Free energy of a spin-1/2 Heisenberg cluster on a ring of 9

Quantum spins a, b, c, d, e, f, g, h, i of size 1/2 have H = ΣJ S·S′ = a·b + b·c + c·d + d·e + e·f + f·g + g·h + h·i + 3 a·i. With ħ and Boltzmann's constant 1, bound F = −T ln Z at T = 1.

Bounds are rounded outwards (lower ones down, upper ones up), and the gaps between them come from the printed numbers.

There are 2⁹ = 512 states. With X = S(S + 1) = 3/4, the means mₙ of Hⁿ over them are m₁ = 0, m₂ = ΣJ²XX′/3 = (8×(3/4)² + 9×(3/4)²)/3 = 51/16 and, with no triangles, m₃ = −ΣJ³XX′/6 = −(8×(3/4)² + 27×(3/4)²)/6 = −105/32. Exact integer traces give the next ones as 6669/256, −16665/256, 1398063/4096, −10200771/8192.

Adding angular momenta, b·(a + c) ≥ −1, 3 a·i ≥ −9/4, d·(c + e) ≥ −1, f·(e + g) ≥ −1 and h·(g + i) ≥ −1, so H ≥ −25/4. Parallel spins give the ceiling 11/4.

Z/512 is the mean over the spectrum of φ(x) = exp(−x), whose derivatives alternate in sign. A Gauss, Radau or Lobatto rule replaces the spectrum by a few weighted nodes with the same first K moments. It fixes none, one or both of those two ends as nodes, and the others are the roots of an orthogonal polynomial. By Hermite's remainder it overestimates Z if it has a node at −25/4, and otherwise underestimates it.
K = 2: Radau gives (51/676) φ(−25/4) + (625/676) φ(51/100) ≈ 39.08 + 0.56, so F ≥ −9.919.
   Radau gives (121/172) φ(−51/44) + (51/172) φ(11/4) ≈ 2.242 + 0.019, so F ≤ −7.054.
K = 3: Lobatto gives (5/156) φ(−25/4) + (512/689) φ(−9/16) + (143/636) φ(11/4) ≈ 16.603 + 1.304 + 0.014, so F ≥ −9.125.
   Gauss, from the roots of 272x² + 280x − 867, gives 0.36149 φ(−2.3728) + 0.6385 φ(1.343) ≈ 3.878 + 0.167, so F ≤ −7.635.
K = 4: Radau, from the roots of 4004x² + 785x − 11061, gives 0.01211736 φ(−25/4) + 0.44212 φ(−1.7630) + 0.5458 φ(1.567) ≈ 6.2769 + 2.5775 + 0.1139, so F ≥ −8.433.
   Radau, from the roots of 980x² + 2477x − 1422, gives 0.22441 φ(−3.0097) + 0.64265 φ(0.4821) + 0.13294 φ(11/4) ≈ 4.5513 + 0.3968 + 0.0085, so F ≤ −7.839.
K = 5: Lobatto, from the roots of 28504x² + 47670x − 55071, gives 0.005843 φ(−25/4) + 0.2947 φ(−2.458) + 0.5920 φ(0.7859) + 0.1075 φ(11/4) ≈ 3.027 + 3.443 + 0.270 + 0.007, so F ≥ −8.148.
   Gauss, from the roots of x³ + 2.2234x² − 5.8840x − 3.8060, gives 0.12850 φ(−3.5723) + 0.4880 φ(−0.5586) + 0.3835 φ(1.907) ≈ 4.574 + 0.853 + 0.057, so F ≤ −7.940.
K = 6: Radau, from the roots of x³ + 1.1676x² − 6.0910x − 0.88912, gives 0.002781 φ(−25/4) + 0.18517 φ(−3.0620) + 0.4908 φ(−0.1426) + 0.3212 φ(2.037) ≈ 1.441 + 3.957 + 0.566 + 0.042, so F ≥ −8.032.
   Radau, from the roots of x³ + 4.046x² − 1.277x − 6.451, gives 0.07937 φ(−3.957) + 0.36666 φ(−1.3223) + 0.4776 φ(1.233) + 0.07639 φ(11/4) ≈ 4.151 + 1.376 + 0.139 + 0.005, so F ≤ −7.973.

Twenty traces took 0.07 s. Gaps are relative to −T ln 512 − F, which is 1.75 at the last row's midpoint, and K = 11 is skipped.
K | F ≥ | F ≤ | gap
6 | −8.032 | −7.973 | 3.4%
7 | −8.001 | −7.985 | 0.91%
8 | −7.9919 | −7.9886 | 0.19%
9 | −7.99008 | −7.98938 | 0.040%
10 | −7.98968 | −7.98954 | 0.0080%
12 | −7.9895828 | −7.9895795 | 0.00019%
13 | −7.98958069 | −7.98958024 | 2.6×10⁻⁵%
For the lower bound at K = 6, the bond-by-bond floor −33/4 gives −8.107, and the floor −5.19 from a certified diagonalization gives −8.007.

The susceptibility has χT = tr M²e^(−H/T)/Z, with M = ΣSᶻ. The same rules bound that trace, on the spectrum weighted by M², and it is divided by the opposite bound on Z. The mean of M² over all states is ΣX/3 = 9/4, that of M²H is (2/9)ΣJXX′ = 11/8, and higher powers of H give 443/64, 265/64, 43445/1024, −11879/2048. With K = 12:
T | F ≥ | F ≤ | χT ≥ | χT ≤
4 | −25.382 | −25.381 | 1.903 | 1.904
2 | −13.369 | −13.368 | 1.576 | 1.577
1 | −7.990 | −7.989 | 1.083 | 1.084
1/2 | −5.995 | −5.993 | 0.586 | 0.593
1/4 | −5.54 | −5.40 | 0.16 | 0.73